Casimir bounds for Mn₁₀Fe₄ as a 14-site fragment of the face-centred cubic lattice

Sites 1, 4, 11, 14 are Fe³⁺ (s = 5/2); sites 2, 3, 5…10, 12, 13 are Mn²⁺ (s = 5/2). H = Σ J Sᵢ·Sⱼ over 37 bonds (model values, cm⁻¹):
J = 20 on 1–2, 1–5, 1–6, 3–4, 4–9, 4–10, 5–11, 6–11, 9–14, 10–14, 11–12, 13–14
J = 2 on 2–3, 2–5, 2–6, 2–7, 2–8, 3–7, 3–8, 3–9, 3–10, 5–6, 5–7, 5–12, 6–8, 6–12, 7–8, 7–9, 7–12, 7–13, 8–10, 8–12, 8–13, 9–10, 9–13, 10–13, 12–13
Bound E₀, the lowest of its 7.8×10¹⁰ energies, by splitting H into solvable pieces.

Bounds, including those in the coupled state's steps, are rounded outwards (lower ones down, upper ones up). Gaps, the slack and its shares come from the printed numbers.

If H is a sum of pieces, E₀ is at least the sum of their lowest eigenvalues. S(A) sums the spins on the sites A, so S(A)² = Σ s(s+1) + 2Σ Sᵢ·Sⱼ. Two such spins of sizes a and b, coupled to c (written a ⊗ b → c), have S(A)·S(B) = [c(c+1) − a(a+1) − b(b+1)]/2. Images are under the 8 symmetries generated by (5 6)(7 8)(9 10), (1 4)(2 3)(5 9)(6 10)(11 14)(12 13) and (1 11)(2 12)(3 13)(4 14).

Minimizing each bond, E₀ ≥ −12×20×(5/2)×(5/2 + 1) − 25×2×(5/2)×(5/2 + 1) = −2537.5. That would need S₇·S(2,3,5,8,9,12,13) = −7×8.75 = −61.25, below its minimum −46.25.

A star is a site with some of its neighbours. A linear program shares the couplings among stars:
  S₇·S(2,3,5,8,9,12,13) ≥ −(5/2)×(35/2 + 1) = −46.25; likewise S₈·S(2,3,6,7,10,12,13)
  S₂·S(1,3,5,6,7,8) ≥ −(5/2)×(15 + 1) = −40; likewise S₃·S(2,4,7,8,9,10), S₁₂·S(5,6,7,8,11,13) and S₁₃·S(7,8,9,10,12,14)
  S₅·S(1,2,6,7,11,12) ≥ −(5/2)×(15 + 1) = −40; likewise S₆·S(1,2,5,8,11,12), S₉·S(3,4,7,10,13,14) and S₁₀·S(3,4,8,9,13,14)
  19 S₁·S(2,5,6) ≥ −19×(5/2)×(15/2 + 1) = −403.75; likewise S₄·S(3,9,10), S₁₁·S(5,6,12) and S₁₄·S(9,10,13)
Pairs in several pieces get their full J: 19 + 1 = 20 on 1–2, 1–5; 2×1 = 2 on 2–3, 2–5, 2–7, 5–6, 5–7, 7–8 (and pairs equivalent by symmetry). So E₀ ≥ −2×46.25 − 4×40 − 4×40 − 4×403.75 = −2027.5. No weights do better: ⟨Sᵢ·Sⱼ⟩ = −8.75 on 1–2, 5–6, 7–8; −6.25 on 1–5, 2–3, 2–5, 2–7, 5–7 (and images) obeys all such inequalities at this energy. But it makes S(1,2,5,6)² = 35 + 2×(−2×8.75 − 4×6.25) = −50, below its minimum 0.

Adding triangles and tetrahedra:
  16 S₁·S(2,5,6) ≥ −16×(5/2)×(15/2 + 1) = −340; likewise S₄·S(3,9,10), S₁₁·S(5,6,12) and S₁₄·S(9,10,13)
  S(2,3,7,8)² ≥ 0; likewise S(7,8,12,13)²
  S₅·S(1,7,11) ≥ −(5/2)×(15/2 + 1) = −21.25; likewise S₆·S(1,8,11), S₉·S(4,7,14) and S₁₀·S(4,8,14)
  S(1,2,5)² ≥ (1/2)×(3/2) = 0.75 [8 images]
  0.5 S(1,5,6)² ≥ 0.5×(1/2)×(3/2) = 0.375; likewise S(4,9,10)², S(5,6,11)² and S(9,10,14)²
  S₇·S(5,9) ≥ −(5/2)×(5 + 1) = −15; likewise S₈·S(6,10)
  −2 S₇·S₈ ≥ −2×(5/2)×(5/2) = −12.5
Pairs in several pieces get their full J: 16 + 2×2 = 20 on 1–2; 16 + 2 + 2×1 = 20 on 1–5; 2×1 = 2 on 5–6, 5–7; 2×2 − 2 = 2 on 7–8 (and pairs equivalent by symmetry). Subtract the squares' s(s+1) terms, 38×8.75 = 332.5. So E₀ ≥ −4×340 − 4×21.25 + 8×0.75 + 4×0.375 − 2×15 − 12.5 − 332.5 = −1812.5. Bicliques such as S(2,12)·S(5,6,7,8) gain nothing.

S(A)², S(B)² and S(A)·S(B) commute, so mixed pieces are solvable too, bonded or not:
  (31/20) S₇·S(2,3,5,8,9,12,13) + (3/20) S(2,3,5,8,9,12,13)² is least at 5/2 ⊗ 25/2 → 10: (31/20)×(−135/4) + (3/20)×(675/4) = −27 [2 images]
  −(1/2) S(2,3)·S(5,6,9,10) + (9/20) S(2,3)² + (1/10) S(5,6,9,10)² is least at 5 ⊗ 10 → 15: −(1/2)×50 + (9/20)×30 + (1/10)×110 = −1/2 [2 images]
  −(9/20) S₅·S(2,6,8,10,12) + (3/40) S(2,6,8,10,12)² is least at 5/2 ⊗ 15/2 → 10: −(9/20)×(75/4) + (3/40)×(255/4) = −117/32 [4 images]
  −(1/10) S(5,10)·S(2,3,6,9) + (3/40) S(5,10)² + (1/40) S(2,3,6,9)² is least at 5 ⊗ 10 → 15: −(1/10)×50 + (3/40)×30 + (1/40)×110 = 0 [4 images]
  (3/20) S(7,8)·S(5,6,9,10) − (11/20) S(7,8)² + (1/20) S(5,6,9,10)² is least at 5 ⊗ 7 → 2: (3/20)×(−40) − (11/20)×30 + (1/20)×56 = −197/10
  −(3/20) S(2,9)·S(5,12,13) + (3/40) S(2,9)² + (1/20) S(5,12,13)² is least at 5 ⊗ 15/2 → 25/2: −(3/20)×(75/2) + (3/40)×30 + (1/20)×(255/4) = −3/16 [8 images]
  20 S₁·S(2,5,6) + (11/8) S(2,5,6)² is least at 5/2 ⊗ 15/2 → 5: 20×(−85/4) + (11/8)×(255/4) = −10795/32 [4 images]
  −(3/10) S₂·S₁₂ ≥ −(3/10)×(5/2)×(5/2) = −15/8; likewise S₃·S₁₃
  −(27/10) S₅·S₆ ≥ −(27/10)×(5/2)×(5/2) = −135/8; likewise S₉·S₁₀
  −(1/10) S₅·S₉ ≥ −(1/10)×(5/2)×(5/2) = −5/8; likewise S₆·S₁₀
Pairs in several pieces get their full J: 9/10 + 2×3/10 + 4×1/10 + 2×1/20 = 2 on 2–3; 11/4 + 3/10 + 3/20 + 1/10 + 1/20 − 1/10 − 2×3/20 − 9/20 − 1/2 = 2 on 2–5; 31/20 + 3/10 + 3/20 = 2 on 2–7; 3/10 + 2×3/20 + 1/10 + 1/20 − 1/10 − 3/20 − 1/2 = 0 on 2–9; 2×3/10 + 2×3/20 − 4×3/20 − 3/10 = 0 on 2–12; 2×3/10 − 4×3/20 = 0 on 2–13; 2×11/4 + 2×1/5 + 1/10 − 4×1/10 − 2×9/20 − 27/10 = 2 on 5–6; 31/20 + 3×3/20 = 2 on 5–7; 3/10 + 3/20 − 9/20 = 0 on 5–8; 3/10 + 2×1/5 + 2×3/20 + 1/10 − 5×1/10 − 4×3/20 = 0 on 5–9; 2×1/5 + 2×3/20 + 1/10 + 2×1/20 − 2×9/20 = 0 on 5–10; 2×31/20 − 11/10 = 2 on 7–8 (and pairs equivalent by symmetry). Subtract the squares' s(s+1) terms, (126/5)×(35/4) = 441/2. So E₀ ≥ −2×27 − 2×1/2 − 4×117/32 − 197/10 − 8×3/16 − 4×10795/32 − 2×15/8 − 2×135/8 − 2×5/8 − 441/2 = −33989/20.

Any state's mean energy bounds E₀ from above. A collinear state with 2, 3, 5, 6, 9, 10, 12, 13 down frustrates 13 bonds and gives −12×125 − 12×12.5 + 13×12.5 = −1487.5. In a coupled state Sᵢ acts as gᵢS(A) (projection theorem), with g = 1 at first. Joining A to B adds the energy K times the product S(A)·S(B), where K = Σ J gᵢgⱼ over the bonds between them:
  Align S(2,5,6) to 15/2: g = 1/3, inner bonds 3×2×6.25 = 37.5.
  Align S(7,8) to 5: g = 1/2, inner bonds 2×6.25 = 12.5.
  Align S(9,10,13) to 15/2: g = 1/3, inner bonds 3×2×6.25 = 37.5.
  S(9,10,13) with S₁₄, 15/2 ⊗ 5/2 → 5: product (30 − 63.75 − 8.75)/2 = −21.25, K = 3×20×(1/3) = 20, energy −425; g scales by (63.75 − 21.25)/30 = 17/12 and −5/12.
  S₁ with S(2,5,6), 5/2 ⊗ 15/2 → 5: product (30 − 8.75 − 63.75)/2 = −21.25, K = 3×20×(1/3) = 20, energy −425; g scales by (8.75 − 21.25)/30 = −5/12 and 17/12.
  S(1,2,5,6) with S₁₂, 5 ⊗ 5/2 → 15/2: product (63.75 − 30 − 8.75)/2 = 12.5, K = 2×2×(17/36) = 17/9, energy 425/18; g scales by (30 + 12.5)/63.75 = 2/3 and 1/3.
  S₃ with S(9,10,13,14), 5/2 ⊗ 5 → 15/2: product (63.75 − 8.75 − 30)/2 = 12.5, K = 2×2×(17/36) = 17/9, energy 425/18; g scales by (8.75 + 12.5)/63.75 = 1/3 and 2/3.
  S(3,9,10,13,14) with S₄, 15/2 ⊗ 5/2 → 5: product (30 − 63.75 − 8.75)/2 = −21.25, K = 20×(1/3) + 2×20×(17/54) = 520/27, energy −11050/27; g scales by (63.75 − 21.25)/30 = 17/12 and −5/12.
  S(1,2,5,6,12) with S₁₁, 15/2 ⊗ 5/2 → 5: product (30 − 63.75 − 8.75)/2 = −21.25, K = 2×20×(17/54) + 20×(1/3) = 520/27, energy −11050/27; g scales by (63.75 − 21.25)/30 = 17/12 and −5/12.
  S(1,2,5,6,11,12) with S(3,4,9,10,13,14), 5 ⊗ 5 → 10: product (110 − 30 − 30)/2 = 25, K = 2×2×(289/648)×(17/36) = 4913/5832, energy < 21.1; g scales by 1/2 and 1/2.
  S(1…6,9…14) with S(7,8), 10 ⊗ 5 → 5: product (30 − 110 − 30)/2 = −55, K = 8×2×(289/1296)×(1/2) + 4×2×(17/72)×(1/2) = 221/81, energy −12155/81.
So E₀ ≤ 2×37.5 + 12.5 − 2×425 + 2×425/18 − 2×11050/27 + 21.1 − 12155/81 < −1662.7, with S = 5.

method | certified E₀ | relative gap to −1681.7
37 bonds | ≥ −2537.5 | 51%
+ 712 stars | ≥ −2027.5 | 21%
+ 38 triangles and tetrahedra | ≥ −1812.5 | 7.8%
+ 133 bicliques | ≥ −1812.5 | 7.8%
31 pieces as above | ≥ −1699.5 | 1.1%
best mixed pieces found on pairs, ≤ 6 connected sites, stars or bicliques (0.6 s) | ≥ −1698.4 | 0.99%
SDP, ⟨O†O⟩ ≥ 0 for O linear in the spins (22 moments, <0.1 s) | ≥ −2082.6 | 24%
SDP, O quadratic (683 moments, 0.8 s) | ≥ −1682.8 | 0.065%
collinear | ≤ −1487.5 | 12%
coupled | ≤ −1662.7 | 1.1%
matrix-product state (80 multiplets kept, S = 5, 4 s) | ≤ −1681.7 | 0

Uncertified ⟨Sᵢ·Sⱼ⟩, averaged over images, in the matrix-product state (coupled state in brackets): −7.14 (−7.08) on 1–2, −6.97 (−6.89) on 1–5, 5.47 (5.27) on 2–3, 6.07 (6.08) on 2–5, −6.43 (−6.31) on 2–7, 6.24 (6.25) on 5–6, −6.17 (−6.13) on 5–7, 6.23 (6.25) on 7–8. The last split's slack, −1681.7 + 1699.45 = 17.75, divides among its pieces by how far their means in that state (from unrounded correlations) exceed their minima:
piece | mean | minimum | share with images
20 S₁·S(2,5,6) + 1.375 S(2,5,6)² | −334.88 | −10795/32 | 56%
−0.15 S(2,9)·S(5,12,13) + 0.075 S(2,9)² + 0.05 S(5,12,13)² | 0.03 | −0.1875 | 10%
1.55 S₇·S(2,3,5,8,9,12,13) + 0.15 S(2,3,5,8,9,12,13)² | −26.26 | −27 | 8%
−0.5 S(2,3)·S(5,6,9,10) + 0.45 S(2,3)² + 0.1 S(5,6,9,10)² | 0.21 | −0.5 | 8%
−0.45 S₅·S(2,6,8,10,12) + 0.075 S(2,6,8,10,12)² | −3.32 | −117/32 | 8%
0.15 S(7,8)·S(5,6,9,10) − 0.55 S(7,8)² + 0.05 S(5,6,9,10)² | −18.75 | −19.7 | 5%
−0.1 S(5,10)·S(2,3,6,9) + 0.075 S(5,10)² + 0.025 S(2,3,6,9)² | 0.083 | 0 | 2%
−0.1 S₅·S₉ | −0.50 | −0.625 | 1%
−0.3 S₂·S₁₂ | −1.76 | −1.875 | 1%
−2.7 S₅·S₆ | −16.846 | −16.875 | <0.5%
Rounding makes the shares total 99%.